How much charge puts SN²²⁺'s 1sσ level at −200?

An electron in ℝ³ has H = −½Δ − λ(16/r_A + 7/r_B) in atomic units, with A and B fixed 0.05 apart. 1sσ is the lowest level with axial angular momentum 0. We enclose the coupling λ at which its energy is −200.

Bounds are rounded outwards (lower ones down, upper ones up), and the denominator ⟨P·WP⟩ is rounded down. Gaps come from the printed bounds.

Put ξ = (r_A+r_B)/0.05, η = (r_B−r_A)/0.05 and ψ = e^(−0.5ξ)P(ξ,η). Times 2r_Ar_B, the equation becomes LP = λWP, with W = 1.15ξ + 0.45η ≥ 0.7 and
LP = −(ξ²−1)(P_ξξ − P_ξ) − 2ξ(P_ξ − 0.5P) − (1−η²)(P_ηη − 0.25P) + 2ηP_η.
L is symmetric for the weight e^(−ξ), under which ξ and η are independent, with ⟨ξ⟩ = 2, ⟨ξ²⟩ = 5, ⟨ξ³⟩ = 16, ⟨ξ⁴⟩ = 65, ⟨η²⟩ = 1/3, ⟨η⁴⟩ = 1/5, ⟨η⁶⟩ = 1/7 and ⟨η⁸⟩ = 1/9.

λ is the lowest eigenvalue of this problem, and Temple's bound needs a floor ρ under the second. The values of 1/λ are the eigenvalues of the attraction relative to −½Δ + 200. For one charge Z they are (1/20)Z times 1 (once), 1/2, 1/3, …, from hydrogen's levels at m = 0. By Weyl's inequality, the sum's second is at most A's second plus B's first. So 1/λ₂ ≤ (4/5)(1/2) + (7/20)(1), and ρ = 4/3 will do. Adding the two top ones already gives λ ≥ 20/23.

L acts as
L(1) = 0.25 + ξ − 0.25η²,
L(η) = 2.25η + ξη − 0.25η³,
L(η²) = −2 + 6.25η² + ξη² − 0.25η⁴,
L(ξ) = −1 − 1.75ξ + 2ξ² − 0.25ξη²,
so P = 50 + ξ + 11η + 3η² has LP = 5.5 + 48.25ξ + 24.75η + 2ξ² + 11ξη + 6.25η² + 2.75ξη² − 2.75η³ − 0.75η⁴ and WP = 57.5ξ + 22.5η + 1.15ξ² + 13.1ξη + 4.95η² + 3.45ξη² + 1.35η³.
Then ⟨P·LP⟩/⟨P·WP⟩ ≈ 6365.129/6859.346, the mean, is between 0.92794 and 0.92795, so λ ≤ 0.92795. The residual f = LP − 0.93WP is
5.5 − 5.225ξ + 3.825η + 0.9305ξ² − 1.183ξη + 1.6465η² − 0.4585ξη² − 4.0055η³ − 0.75η⁴.
Averaged over η, f² is about 35.930 − 64.649ξ + 40.384ξ² − 10.008ξ³ + 0.86583ξ⁴, and its exact coefficients give ⟨f²⟩ ≤ 4.71. The variance is at most ⟨f²/W⟩/⟨P·WP⟩, and W ≥ 0.7 puts that under 4.71/(0.7×6859.346) ≤ 0.000981. Temple's bound, mean − variance/(ρ − mean), is λ ≥ 0.92794 − 0.000981/(4/3 − 0.92795) ≥ 0.9255.

Goerisch's device recovers what W ≥ 0.7 wastes: for any polynomial w, ⟨f²/W⟩ ≤ 2⟨fw⟩ − ⟨Ww²⟩ + ⟨(f−Ww)²⟩/0.7. From 6.73 at w = 0, the best w of degrees (0,1) in ξ and η gives 5.91 (λ ≥ 0.92581), (1,2) gives 3.40 (λ ≥ 0.92671), (1,4) gives 3.10 (λ ≥ 0.92682), (2,6) gives 1.82 (λ ≥ 0.92728) and (4,8) gives 1.29 (λ ≥ 0.92747).

At w = 0, dropping any term but the 50 from 50 + ξ + 11η + 3η² leaves [0.842, 0.941] without 11η, [0.911, 0.929] without 3η² and [0.9209, 0.9285] without ξ.

Lehmann's method maximizes Temple's bound over all P of given degrees in ξ and η, still with ρ = 4/3. The small w has the same degrees as P, and the large w, which the gap refers to, one more in ξ and two more in η. Each row raises whichever degree turns out to help more.
degrees | λ ≥ (small w) | λ ≥ (large w) | λ ≤ | gap/λ | time
(0,0) | 0.835 | 0.895 | 0.943 | 5.2% | 2 ms
(0,1) | 0.9097 | 0.9206 | 0.9292 | 0.93% | 3 ms
(0,2) | 0.9231 | 0.9258 | 0.9285 | 0.29% | 4 ms
(1,2) | 0.92679 | 0.92734 | 0.92792 | 0.063% | 10 ms
(2,2) | 0.92745 | 0.92767 | 0.92788 | 0.023% | 20 ms
(3,2) | 0.92761 | 0.92775 | 0.92788 | 0.014% | 40 ms
(3,3) | 0.927789 | 0.927822 | 0.927866 | 0.0047% | 60 ms
(4,3) | 0.927837 | 0.927848 | 0.927865 | 0.0018% | 0.1 s
(5,3) | 0.9278526 | 0.9278575 | 0.9278640 | 0.00070% | 0.1 s

By scaling, charges 16 and 7 at the distance 0.05λ have the energy (−200)/λ². By the virial theorem, distance times energy falls as they part, so SN²²⁺ at 0.05 has 1sσ below (−200)/0.927864 ≤ −215.5.